Coupled CH₃ tops in 2,4-dimethylthiophene

In 2,4-dimethylthiophene (SMILES Cc1csc(C)c1), top 1 is a CH₃ on C and top 2 a CH₃ on C, with top 1 nearer to the S atom. Let φᵢ be top i's angle from the potential's minimum, right-handed about the bond that points out to it. With pᵢ = −i∂/∂φᵢ, yᵢ = 1 − cos 3φᵢ and sᵢ = sin 3φᵢ, the model on the torus is, in cm⁻¹,

H = 5.41p₁² + 5.43p₂² − 0.24p₁p₂ + 68y₁ + 115y₂ − 4y₁y₂ + s₁s₂.

The potential was fitted to MP2/def2-TZVP energies of relaxed structures (rms error 10 cm⁻¹), and the kinetic terms come from the moments of inertia; the rounded numbers define H. Each pᵢ is conserved modulo 3. Let E(σ₁,σ₂) be the lowest level with pᵢ ≡ σᵢ, and bound E(0,0), E(1,0), E(0,1), E(1,1) and E(1,−1) well enough to order them. All claims are about this model, not about experiment.

Bounds, including derived ones and the separated tops' levels, are rounded outwards (lower ones down, upper ones up), unless marked ≈. The percentage comes from the printed numbers.

First separate the tops, using −0.24p₁p₂ ≥ −0.12(p₁² + p₂²), −4y₁y₂ ≥ −2(y₁² + y₂²) and s₁s₂ ≥ −0.5(s₁² + s₂²), with y² = 2y − s². Then H ≥ h₁ + h₂, with h₁ = 5.29p₁² + 64y₁ + 1.5s₁² and h₂ = 5.31p₂² + 111y₂ + 1.5s₂². Plane waves with a bounded tail give their two lowest levels from below: h₁ has 35.934 and 105.745 for σ = 0, and 36.498 and 96.955 for σ = ±1; h₂ has 48.705 and 140.021 for σ = 0, and 48.82 and 137.283 for σ = ±1. The sum of the two tops' lowest levels bounds a sector's lowest level. The smaller sum with one top excited, β, bounds its next level.

sector | separable bound | β
(0,0) | 84.639 | 154.45
(1,0) | 85.203 | 145.66
(0,1) | 84.754 | 154.565
(1,1) | 85.318 | 145.775
(1,−1) | 85.318 | 145.775

Against the upper bound E(0,0) ≤ 86.3352150 found below, this is 1.70 too low (2.0% of E(0,0), in 400 ms), whereas the product state closest to the last Ritz vector below gives E(0,0) ≤ 86.3444, 0.0092 higher. Switching on one coupling at a time (uncertified), −0.24p₁p₂ moves the level by −0.0042 and leaves a slack of 0.85; −4y₁y₂ moves the level by −0.30 and leaves a slack of 0.52; s₁s₂ moves the level by −0.00070 and leaves a slack of 0.35.

In waves with pᵢ = σᵢ + 3kᵢ, the diagonal is the kinetic energy plus 179, and the elements for a step in (p₁, p₂) are −32 for ±(3, 0), −55.5 for ±(0, 3), −1.25 for ±(3, 3) and −0.75 for ±(3, −3). Keep |kᵢ| ≤ M. The Ritz vector's mean and variance, evaluated exactly, go into Temple's inequality with β. In the table it first beats the separable bound at M = 2, where it is 86.4725 − 66.555/(154.45 − 86.4725) ≈ 85.493 for E(0,0). Differences between sectors are taken before the levels' bounds are rounded.

M | E(0,0) | E(1,0) − E(0,0) | E(0,1) − E(0,0) | E(1,1) − E(1,−1) | time
1 | [69, 93] | [−29, 25] | [−25, 26] | [−34, 34] | 7 ms
2 | [85.49, 86.48] | [−0.8, 1.6] | [−1.4, 1.3] | [−2.1, 2.1] | 20 ms
3 | [86.323, 86.337] | [0.534, 0.563] | [0.089, 0.132] | [−0.037, 0.036] | 30 ms
4 | [86.335163, 86.335218] | [0.55006, 0.55019] | [0.11749, 0.11774] | [−0.00065, −0.00020] | 50 ms
5 | [86.3352148, 86.3352150] | [0.55013, 0.55014] | [0.11767, 0.11768] | [−0.0004287, −0.0004275] | 70 ms
6 | [86.3352149, 86.3352150] | [0.55013, 0.55014] | [0.11767, 0.11768] | [−0.00042813, −0.00042812] | 100 ms

The sign of E(1,0) − E(0,0) is fixed at M = 3, the sign of E(0,1) − E(0,0) is fixed at M = 3 and the sign of E(1,1) − E(1,−1) is fixed at M = 4. The last row's bounds also put E(1,0) − E(0,1) in [0.43245, 0.43246] and E(1,1) − E(1,0) in [0.11711, 0.11712], so the order in 2,4-dimethylthiophene is E(0,0) < E(0,1) < E(1,0) < E(1,1) < E(1,−1). The splitting E(1,0) − E(0,0) is 16.492 to 16.493 GHz. For independent tops the splittings would add; here the mean of E(1,±1) departs from that by an amount in [−0.000343, −0.000342]. Alone, and uncertified, −0.24p₁p₂ would make E(1,1) − E(1,−1) equal to −0.00037, and s₁s₂ to −1.6×10⁻¹⁰.

Gaps and ratios use the printed bounds unless stated. Intermediate decimals and uncertified values are each rounded from full precision. The conclusions use the row M = 6.